Quantum bond vibrations in a C₁₈H₁₂⁺ skeleton with one five-membered ring, two six-membered rings and one seven-membered ring

In a Su–Schrieffer–Heeger model without Coulomb terms, 17 π electrons in all, each of spin ½, move on 18 carbon atoms, bonded along 1–2–3–4–5–6–7–8–9–10–11–1, 3–9, 4–18–17–16–5, 6–15–14–13–12–7. The one-electron matrix h has −t on each of the 21 bonds, and each t is the coordinate of its own untruncated oscillator, with the potential (t − 1)²/κ and the quantum ω. In units of an unstrained bond's hopping, κ = 0.5 and ω = 0.2. Enclose the ground energy E, counted from the free oscillators' zero-point energy.

Bounds are rounded outwards (lower ones down, upper ones up), and both terms of a bond's energy are rounded so as to lower it. The tables' gaps come from the printed numbers.

At t = 1, det(x + h) = (x − 1)(x + 1)(x² − 2)(x⁶ + x⁵ − 7x⁴ − 5x³ + 12x² + 4x − 4)(x⁸ − x⁷ − 10x⁶ + 8x⁵ + 29x⁴ − 17x³ − 24x² + 10x + 2). The occupied Hückel levels are −2.502, −2.078, −1.969, −1.414, −1.232, −1.151, −1.000, −0.565, −0.502, the last singly, which before rounding give −24.323. A Lewis structure that doubles 1–2, 3–4, 5–16, 6–15, 7–12, 8–9, 10–11, 13–14, at t = 1.5, gives E ≤ −8·2.5 = −20.

At any geometry the electrons' energy is at least −tr|X| − μ, with X = h − μ, and tr|X| ≤ tr(A + XA⁻¹X)/2 for every matrix A > 0. That is quadratic in the t's, so H lies above a set of softened harmonic oscillators. For μ = 0 and a diagonal A, each atom adds −A/2. A bond gains −ct², with c the mean of 1/A on its two atoms, and its ground energy is −c/(1 − κc) + (ω/2)(√(1 − κc) − 1).
A = 2, as in McClelland's bound, gives E ≥ −18·1 − 21(0.6667 + 0.0134) = −32.2821. Better, take A = 1.9 on the twelve atoms with two bonds and 2.3 on the six atoms with three bonds:
eight bonds of type 2–2: c = 10/19, 1 − κc = 14/19, energy −0.7143 − 0.0142
eight bonds of type 2–3: c = 210/437, 1 − κc = 332/437, energy −0.6326 − 0.0129
five bonds of type 3–3: c = 10/23, 1 − κc = 18/23, energy −0.5556 − 0.0116
So E ≥ −(12·1.9 + 6·2.3)/2 − 8·0.7285 − 8·0.6455 − 5·0.5672 = −32.128.

From above, relaxing the bonds to t = 1 + κp, with p the bond order, moves the levels to −3.18, −2.69, −2.54, −1.86, −1.58, −1.53, −1.32, −0.78, −0.60, at an elastic cost of 3.609. From the unrounded levels, that determinant gives E ≤ −27.924, and mixing in states with one phonon and one electron–hole pair gives E ≤ −28.042 (40 ms). The tables give upper minus lower bound relative to the upper bound's gain over Hückel, here 3.719. The choice A = |X|, with μ at the Fermi level, makes the inequality exact at one geometry, but here μ lies on the half-filled level, so |X| is singular. The first two rows are worked above, and the last bound is a separate certificate with a full matrix A.
A | E ≥ | gap
a number | −32.2821 | 114%
by number of bonds | −32.128 | 110%
optimized (10 ms) | −28.657 | 17%

The optimized A leaves frequencies of 0.46 to 0.87 times ω. Against the determinant it loses 0.733, 29% of that in the potential's minimum and 71% in zero-point energy, while the phonon admixture gains 0.118. Uncertified:
bonds | relaxed t | mean t in the lower bound
1–2, 10–11, 12–13, 14–15 | 1.37 | 1.35
1–11, 13–14 | 1.28 | 1.29
2–3, 6–15 | 1.27 | 1.28
3–4, 5–6 | 1.27 | 1.25
3–9, 6–7 | 1.24 | 1.24
4–5 | 1.27 | 1.22
4–18, 5–16 | 1.22 | 1.27
7–8, 8–9 | 1.29 | 1.28
7–12, 9–10 | 1.27 | 1.27
16–17, 17–18 | 1.33 | 1.31

one change | range of relaxed t | E ≥, optimized A | E ≤ | gap
ω = 0.03 | as above | −28.164 | −27.945 | 6.0%
ω = 0.3 | as above | −28.905 | −28.089 | 22%
ω = 0.5 | as above | −29.359 | −28.170 | 31%
ω = 1 | as above | −30.371 | −28.328 | 51%
κ = 0.1 | 1.05 to 1.07 | −25.278 | −25.072 | 28%
κ = 0.2 | 1.09 to 1.14 | −26.145 | −25.817 | 22%
κ = 0.3 | 1.13 to 1.22 | −26.992 | −26.560 | 19%
κ = 1.2 | 1.42 to 1.94 | −34.374 | −33.205 | 13%
κ = 1.5 | 1.49 to 2.26 | −36.815 | −35.424 | 13%